The lowest δ level of LiHe⁴⁺ at R = 2.5, by local energies

In atomic units and in the 3D continuum, one electron has h = −∇²/2 − 3/r₁ − 2/r₂, with the two centres fixed 2.5 apart. Bound its lowest energy E with angular momentum 2 about the axis.

Final and intermediate bounds are rounded outwards (lower ones down, upper ones up), with their coefficients and those of P rounded in the safe direction. Gaps come from the printed bounds.

1. The united atom. Giving the centres 3/5 and 2/5 of the kinetic energy makes h an average of two atoms of charge 5, whose lowest level here has n = 3: E ≥ −5²/18 = −25/18 ≥ −1.38889.

2. Separation. Put ξ = (r₁ + r₂)/2.5, η = (r₂ − r₁)/2.5, x = (1 − η)/2 and ψ = ρ²e^(2iφ)·(ξ + c)^σ·e^(βη − pξ)P(x), with σ = 12.5/(2p) − 3. Then hψ/ψ + 2p²/2.5² = (GP/P − f)/(2r₁r₂), where y = 1/(ξ + c),
f = σ[2pc + σ + 5 − 2(p(c² − 1) + c(σ + 2))y + (σ − 1)(c² − 1)y²] and GP = x(1 − x)(4(p² − β²)P + 4βP′ − P″) + (1 − 2x)((6β − 2.5)P − 3P′).
By Barta's inequality, P > 0 and GP ≥ P·max f prove that h, at angular momentum 2, is at least −2p²/R², with R the distance between the centres. P comes from the power series, and a polynomial is nonnegative on [0, 1] if its coefficients' running sums are. Here ρ and φ are cylindrical coordinates.
At p = 1.93, σ = 12.5/3.86 − 3 ≈ 0.23834, and c = 0.6 gives f ≤ 1.801 − 0.051y + 0.117y² ≤ 1.815 for 0 < y ≤ 1/1.6.
With β = 0.5, P = 1 − 0.5x + 1.2x² has GP − 1.815P = 0.185 − 0.0429x + 0.6726x² + 17.62932x³ − 16.67952x⁴, with running sums 0.185, 0.1421, 0.8147, 18.44402, 1.7645.
So E ≥ −2·1.93²/2.5² ≥ −1.19197.
At p = 1.864, σ = 12.5/3.728 − 3 ≈ 0.35300, and c = 0.582 gives f ≤ 2.6556 − 0.0966y + 0.1511y² ≤ 2.6556 for 0 < y ≤ 1/1.582.
With β = 0.6, P = 1 − 0.519x + 0.838x² − 0.139x³ + 0.288x⁴ has GP − 2.6556P = 0.0014 + 0.0017404x − 0.000470496x² + 0.006912688x³ + 1.819936832x⁴ + 1.921159168x⁵ − 3.587899392x⁶, with running sums 0.0014, 0.0031404, 0.002669904, 0.009582592, 1.829519424, 3.750678592, 0.1627792.
So E ≥ −2·1.864²/2.5² ≥ −1.11184.
At p = 1.8577, σ = 12.5/3.7154 − 3 ≈ 0.36438, and c = 0.579 gives f ≤ 2.73850 − 0.09768y + 0.15397y² ≤ 2.7385 for 0 < y ≤ 1/1.579.
With β = 0.5, P = 1 − 0.747x + 0.937x² − 0.357x³ + 0.29x⁴ − 0.056x⁵ + 0.051x⁶ has GP − 2.7385P = 0.0025 + 0.00435666x − 0.00440693852x² + 0.00641251744x³ + 0.00120387496x⁴ − 0.00832843748x⁵ + 0.04958428264x⁶ + 0.70704909612x⁷ − 0.65301405516x⁸, with running sums 0.0025, 0.00685666, 0.00244972148, 0.00886223892, 0.01006611388, 0.0017376764, 0.05132195904, 0.75837105516, 0.105357.
So E ≥ −2·1.8577²/2.5² ≥ −1.10434.

3. A trial state. Take ρ²e^(2iφ)·e^(−1.73ξ)Y with Y = 1 + 0.5η + 0.4η² + 0.09η³. The volume element is (ξ² − η²)dξ dη. So for charges Z₁ and Z₂ and a decay rate w in ξ, ⟨h⟩ = 2⟨w²(ξ² − 1) + (1 − η²)Y′²/Y² − R(Z₁ + Z₂)ξ − R(Z₁ − Z₂)η⟩/(R²⟨ξ² − η²⟩), with separate averages over ξ and η. The prefactor is harmonic, so it only changes the weights. The weight (ξ² − 1)²e^(−3.46ξ) on ξ > 1 gives ⟨ξ⟩ ≈ 2.0537899 and ⟨ξ²⟩ ≈ 4.5614854. Also
Y² = 1 + η + 1.05η² + 0.58η³ + 0.25η⁴ + 0.072η⁵ + 0.0081η⁶ and (1 − η²)Y′² = 0.25 + 0.8η + 0.66η² − 0.368η³ − 0.8371η⁴ − 0.432η⁵ − 0.0729η⁶.
The weight (1 − η²)²Y² has mean about 0.61977605 on |η| < 1, and gives ⟨η⟩ ≈ 0.14804025, ⟨η²⟩ ≈ 0.17069633 and ⟨(1 − η²)Y′²/Y²⟩ ≈ 0.26060673. So
⟨h⟩ ≈ 2(1.73²·3.5614854 + 0.26060673 − 12.5·2.0537899 − 2.5·0.14804025)/(2.5²(4.5614854 − 0.17069633)), and ⟨h⟩ ≤ −1.10213.

Result: −1.10434 ≤ E ≤ −1.10213. Relative to the trial state's total binding, 1.10213, the gaps are 26.0% (united atom), 8.2% (P of degree 2), 0.88% (P of degree 4) and 0.20% (P of degree 6). Numerical separation gives −1.10237 (uncertified), 0.00197 above the lower bound and 0.00024 below the upper. At p = 1.8577, the best functions of ξ and η would have max f ≈ 2.724938 and min GP/P ≈ 2.751899 (uncertified), where the proof has 2.7385 for both.
With the centres' own energy 6/2.5, the total lies between 1.29566 and 1.29787, at least 1.79566 above the separated limit −1/2.

Second case. One electron has h = −∇²/2 − 3/r₁ − 2/r₂, with the two centres fixed 6.1 apart.

1. The united atom. Giving the centres 3/5 and 2/5 of the kinetic energy makes h an average of two atoms of charge 5, whose lowest level here has n = 3: E ≥ −5²/18 = −25/18 ≥ −1.3889.

2. Separation. Put ξ = (r₁ + r₂)/6.1, η = (r₂ − r₁)/6.1, x = (1 − η)/2 and ψ = ρ²e^(2iφ)·(ξ + c)^σ·e^(βη − pξ)P(x), with σ = 30.5/(2p) − 3. Then hψ/ψ + 2p²/6.1² = (GP/P − f)/(2r₁r₂), where y = 1/(ξ + c),
f = σ[2pc + σ + 5 − 2(p(c² − 1) + c(σ + 2))y + (σ − 1)(c² − 1)y²] and GP = x(1 − x)(4(p² − β²)P + 4βP′ − P″) + (1 − 2x)((6β − 6.1)P − 3P′).
At p = 4.4, σ = 30.5/8.8 − 3 ≈ 0.46591, and c = 0.77 gives f ≤ 5.71 − 0.10y + 0.11y² ≤ 5.71 for 0 < y ≤ 1/1.77.
With β = 1.6, P = 1 − 0.8x + 6.5x² + 3.3x³ + 20x⁴ has GP − 5.71P = 0.19 + 0.048x + 0.095x² + 17.127x³ + 886.3x⁴ + 470.24x⁵ − 1344x⁶, with running sums 0.19, 0.238, 0.333, 17.46, 903.76, 1374, 30.
So E ≥ −2·4.4²/6.1² = −3872/3721 ≥ −1.0406.
At p = 4.1, σ = 30.5/8.2 − 3 ≈ 0.71951, and c = 0.7 gives f ≤ 8.25 + 0.27y + 0.11y² ≤ 8.45 for 0 < y ≤ 1/1.7.
With β = 2, P = 1 − 0.9x + 3.6x² + 1.3x³ + 7.9x⁴ + 10x⁵ + 18x⁶ has GP − 8.45P = 0.15 + 0.335x − 0.216x² − 0.015x³ + 2.663x⁴ + 2.664x⁵ + 1595.704x⁶ − 666.48x⁷ − 922.32x⁸, with running sums 0.15, 0.485, 0.269, 0.254, 2.917, 5.581, 1601.285, 934.805, 12.485.
So E ≥ −2·4.1²/6.1² = −3362/3721 ≥ −0.9036.

3. A trial state. Take ρ²e^(2iφ)·e^(−3.5ξ)Y with Y = 1 + 1.6η + 2η² + 3η³ + 2.4η⁴. The weight (ξ² − 1)²e^(−7ξ) on ξ > 1 gives ⟨ξ⟩ = 757/511 and ⟨ξ²⟩ = 8119/3577. Also
Y² = 1 + 3.2η + 6.56η² + 12.4η³ + 18.4η⁴ + 19.68η⁵ + 18.6η⁶ + 14.4η⁷ + 5.76η⁸ and (1 − η²)Y′² = 2.56 + 12.8η + 42.24η² + 89.92η³ + 113η⁴ + 70.08η⁵ − 65.64η⁶ − 172.8η⁷ − 92.16η⁸.
The weight (1 − η²)²Y² has mean about 1.75097 on |η| < 1, and gives ⟨η⟩ ≈ 0.49997, ⟨η²⟩ = 20844/61619 and ⟨(1 − η²)Y′²/Y²⟩ ≈ 3.4968. So
⟨h⟩ ≈ 2(3.5²·1.2698 + 3.4968 − 30.5·1.4814 − 6.1·0.49997)/(6.1²(2.2698 − 0.33827)), and ⟨h⟩ ≤ −0.8120.

Result: −0.9036 ≤ E ≤ −0.812. Relative to the trial state's total binding, 0.812, the gaps are 71.0% (united atom), 28.2% (P of degree 4) and 11.3% (P of degree 6). Numerical separation gives −0.8125 (uncertified). At p = 4.1, the best functions of ξ and η would have max f ≈ 8.396 and min GP/P ≈ 11.549 (uncertified), where the proof has 8.45 for both.
With the centres' own energy 6/6.1, the total lies between 0.0800 and 0.1717, at least 0.58 above the separated limit −1/2.